Temple's bound by hand for the lowest Pᵉ level of charges −2, −1, +5 with masses 8, 1, 72

Particles 1, 2 and 3 have charges −2, −1, +5 and masses 8, 1, 72, and move in continuous space. With ħ = 1,
H = p₁²/16 + p₂²/2 + p₃²/144 − 10/r₁ − 5/r₂ + 2/r₁₂,
where r₁ and r₂ are measured from particle 3 and p₃ = −p₁ − p₂.
The Pᵉ sector has L = 1 and even parity. It has no s orbitals, so its continuum starts at E∞ = −90, the 2p energy of the pair (1, 3), whose reduced mass is 7.2. Enclose its lowest level E₁ with a single exponential, relative to the binding energy B = E∞ − E₁.

Bounds are rounded outwards (lower ones down, upper ones up). Gaps and the final percentages come from the printed numbers.

Removing the recoil. Particle 3's kinetic energy and a share of particle 1's attraction form a hydrogenic problem, with no s wave in this sector, so p₃²/144 − 1/r₁ ≥ −72 × 1²/8. That leaves an atom with a fixed centre:
H ≥ H′ = p₁²/16 + p₂²/2 − 9/r₁ − 5/r₂ + 2/r₁₂ − 9

The next level. Removing the positive term 2/r₁₂ lowers the first levels to −93.125 (2p2p), −91.38888… (2p3p), −90.78125 (2p4p) and −90.5 (2p5p). On 2p2p, 2p3p and 2p4p, r₁₂ has the matrix D ≈ [1.0029, −0.35319, −0.14767; −0.35319, 2.5013, −0.75186; −0.14767, −0.75186, 4.6007], and by Cauchy–Schwarz 1/r₁₂ is at least the operator that is D⁻¹ on them and 0 elsewhere (Bazley's projection). Adding 2D⁻¹ to their energies gives [−90.99349, 0.33815, 0.12368; 0.33815, −90.49434, 0.15704; 0.12368, 0.15704, −90.31690], with eigenvalues −91.1661, −90.5150 and −90.1235. 2p5p and the higher states stay put, so, rounding down, E₂ ≥ −90.516. With no level in between, (H − E₁)(H + 90.516) ≥ 0, which is Temple's E₁ ≥ ⟨H⟩ − σ²/(−90.516 − ⟨H⟩) for a state with ⟨H⟩ < −90.516 and variance σ².

An uncorrelated function. Take φ = A exp(−36r₁ − 1.3r₂), with wⱼ = xⱼ + iyⱼ, A = w₁z₂ − z₁w₂ and θᵢ the angle at particle i:
Hφ/φ ≈ −90.85674 − 851/(360r₂) + 2/r₁₂ − 0.65 cos θ₃.
Here ⟨1/r₂⟩ = 0.65, ⟨1/r₁₂⟩ ≈ 0.64916 and ⟨cos θ₃⟩ = 0, so ⟨H⟩ ≈ −90.85674 − 1.53653 + 1.29832 = −91.09495, which rounds up to −91.0949. Also ⟨1/r₁₂²⟩ ≈ 0.56118, ⟨1/r₂²⟩ = 169/300, ⟨1/(r₂r₁₂)⟩ ≈ 0.56135, ⟨cos² θ₃⟩ = 0.2 and ⟨cos θ₃/r₁₂⟩ ≈ 0.0077440. The covariances of 1/r₂, 1/r₁₂ and cos θ₃ are
[0.14083, 0.13940, 0; 0.13940, 0.13977, 0.0077440; 0, 0.0077440, 0.20000].
Weighted by the coefficients in Hφ/φ, the diagonal gives 0.7870 + 0.5591 + 0.0845 and the cross terms −1.3382, so σ² ≈ 0.0924. Subtracting 0.0924/0.5789 gives −91.255 ≤ E₁ ≤ −91.0949.

A correlated function. Take φ = A exp(−36r₁ − 1.3r₂ − 0.1r₁₂):
Hφ/φ ≈ −90.86236 − 851/(360r₂) + 2.225/r₁₂ − 0.45 cos θ₁ − 0.13 cos θ₂ − 0.65 cos θ₃.
Here ⟨1/r₂⟩ ≈ 0.6999, ⟨1/r₁₂⟩ ≈ 0.6990, ⟨cos θ₁⟩ ≈ 0.03606, ⟨cos θ₂⟩ ≈ 0.9985 and ⟨cos θ₃⟩ ≈ 0.002774, so ⟨H⟩ ≈ −90.86236 − 1.65449 + 1.55528 − 0.01623 − 0.12981 − 0.00180 = −91.10941, which rounds up to −91.1094. The covariances of 1/r₂, 1/r₁₂, cos θ₁, cos θ₂ and cos θ₃ are
[0.1632, 0.1614, 0.008968, −9.990e-4, −2.775e-6; 0.1614, 0.1620, −3.582e-5, −9.920e-4, 0.008968; 0.008968, −3.582e-5, 0.1998, −5.511e-5, −0.1994; −9.990e-4, −9.920e-4, −5.511e-5, 1.823e-5, −5.550e-5; −2.775e-6, 0.008968, −0.1994, −5.550e-5, 0.2000].
Weighted by the coefficients in Hφ/φ, the diagonal gives 0.9120 + 0.8020 + 0.0405 + 0.0000003 + 0.0845 and the cross terms −1.8213, so σ² ≈ 0.0177. Subtracting 0.0177/0.5934 gives −91.1393 ≤ E₁ ≤ −91.1094.

For scale, a separate calculation with 111 Hylleraas terms gives −91.1132466 ≤ E₁ ≤ −91.1132452, whose upper end gives B ≈ 1.11. These are several choices of exp(−αr₁ − βr₂ + γr₁₂), some tuned on a coarse grid:
choice | α, β, γ | E₁ ≤ | σ² | E₁ ≥ | gap/B
hydrogenic | 36, 2.4657…, 0 | −90.6277 | 2.15 | −109.9 | 17
tuned for ⟨H⟩ at γ = 0 | 36, 1.5, 0 | −91.1119 | 0.0942 | −91.270 | 0.14
tuned for Temple at γ = 0 | 36, 1.3, 0 | −91.0949 | 0.0924 | −91.255 | 0.14
tuned for ⟨H⟩ | 36, 1.4, −0.1 | −91.11298 | 0.01663 | −91.1409 | 0.025
tuned for Temple | 36, 1.3, −0.1 | −91.1094 | 0.0177 | −91.1393 | 0.027
exact cusps | 36, 2.4657…, 8/9 | −91.0351 | 5.45 | −101.6 | 9.5

One more term, ψ = (1 + t f) A exp(−36r₁ − 1.3r₂ − 0.1r₁₂), with t chosen for the lower bound:
f | t | E₁ ≤ | σ² | E₁ ≥ | gap/B
r₁₂ | −0.021 | −91.11106 | 0.0145 | −91.1355 | 0.022
r₁₂² | −0.0066 | −91.1111 | 0.0137 | −91.1342 | 0.021
r₁r₂ cos θ₃ | 0.013 | −91.1094 | 0.0145 | −91.1339 | 0.022
r₂² | 0.042 | −91.0880 | 0.0276 | −91.1363 | 0.044
(r₁₂ − r₂) | −0.018 | −91.1094 | 0.0161 | −91.1366 | 0.025
The table leaves out f = (r₁ − r₂)², r₁r₂, r₁ and r₂, each of which removes under 3% of the lower bound's error. For f = r₁r₂ cos θ₃, in Lehmann's form, E₁ ≥ −90.516 + ‖(H + 90.516)ψ‖²/⟨ψ|H + 90.516|ψ⟩ ≈ −90.516 − (0.3699 − 0.4966t + 19.20t²)/(0.5934 + 0.006866t − 0.2662t²), which at t = 0.013 is at least −91.1339.

Measured from −91.1132452, that function's upper bound is 0.35% of B higher and its lower bound 1.9% lower, against 180% without repulsion. Bazley's small matrix itself gives E₁ ≥ −91.167, which is 4.8% lower.